Temple and Schur bounds for V₅ as a 5-site fragment of the triangular lattice

Sites 1, 2, 3, 4 are V⁴⁺ (s = 1/2); site 5 is V³⁺ (s = 1). H = Σ J Sᵢ·Sⱼ over 6 bonds (model values, cm⁻¹):
J = 40 on 3–5, 4–5
J = 20 on 1–2, 2–3, 2–4, 3–4
Bound E(S), the lowest energy of total spin S, and find the ground state's spin.

Bounds are rounded outwards (lower ones down, upper ones up), and the squared elements w and the terms of Schur's sum are rounded up. Errors and differences come from the printed numbers.

With S(…) summing spins, H is H₀ = 20 S₃·S₄ + 40 S(3,4)·S₅ + 20 S(1,3,4,5)·S₂ plus V = −20 S₂·S₅. If S(3,4), S(3,4,5) and S(1,3,4,5) have spins a, b and c, H₀ has Kambe's levels ε = −10 a(a+1) + 20 b(b+1) − 10 c(c+1) + 10 S(S+1) − 62.5. Also −20 S₂·S₅ ≥ −20×(1/2)×1 = −10.

By Weyl, a sector's nth level is at least its nth ε − 10; ρ is this bound for n = 2. Its first Kambe state has ⟨H⟩ = η ≥ E, where each bond of V adds J × projection factors × the dot product of the groups it joins. V's squared elements w to other states follow from 6j symbols, and only nonzero ones are listed. Temple gives E ≥ η − Σw/(ρ − η) if η < ρ. The Schur complement gives E ≥ L if L < ρ and Σ w/(ε − 10 − L) ≤ η − L.

S = 0, 3 multiplets: (a, b, c) = (1, 0, 1/2) at ε = −90, (1, 1, 1/2) at −50, (0, 1, 1/2) at −30.
  η = −90 + 0 = −90, and ρ = −60.
  To (1, 1, 1/2) at −50: w = 20²×1/2 = 200
  Temple: E ≥ −90 − 200/30 ≥ −96.67.
  Schur: L = −95.62 works, as 200/35.62 ≤ 5.615 ≤ 5.62.

S = 1, 6 multiplets: (a, b, c) = (1, 0, 1/2) at ε = −70, (1, 1, 3/2) at −60, (0, 1, 3/2) at −40, (1, 1, 1/2) at −30, …
  η = −70 + 0 = −70, and ρ = −70.
  To (1, 1, 3/2) at −60: w = 20²×4/9 < 177.8
  To (1, 1, 1/2) at −30: w = 20²×1/18 < 22.23
  Temple fails, as η ≥ ρ.
  Schur: L = −83.6 works, as 177.8/13.6 + 22.23/43.6 ≤ 13.074 + 0.51 = 13.584 ≤ 13.6. Weyl's −80 is better.

Diagonalization certifies −93.7229 ≤ E(0) ≤ −93.7228. Errors from that upper end, relative to η − E ≈ −90 + 93.7228 = 3.7228, with Schur and Ritz keeping the lowest Kambe states exactly:
  Weyl: ≥ −100 (169%)
  Temple: ≥ −96.67 (79%)
  1 state: ≥ −95.62 (51%), ≤ −90 (100%)
  2 states: ≥ −93.7229 (<0.01%), ≤ −93.7228 (<0.01%)
Second-order perturbation theory, −90 − 200/40 ≈ −95.00, is too low by 34% of η − E.

For other spins Weyl gives E(2) ≥ −30 from (1, 1, 3/2), E(3) ≥ 60 from (1, 2, 5/2). So S = 0 is lowest, by between −80 + 93.7228 = 13.7228 and −70 + 93.7229 = 23.7229 cm⁻¹.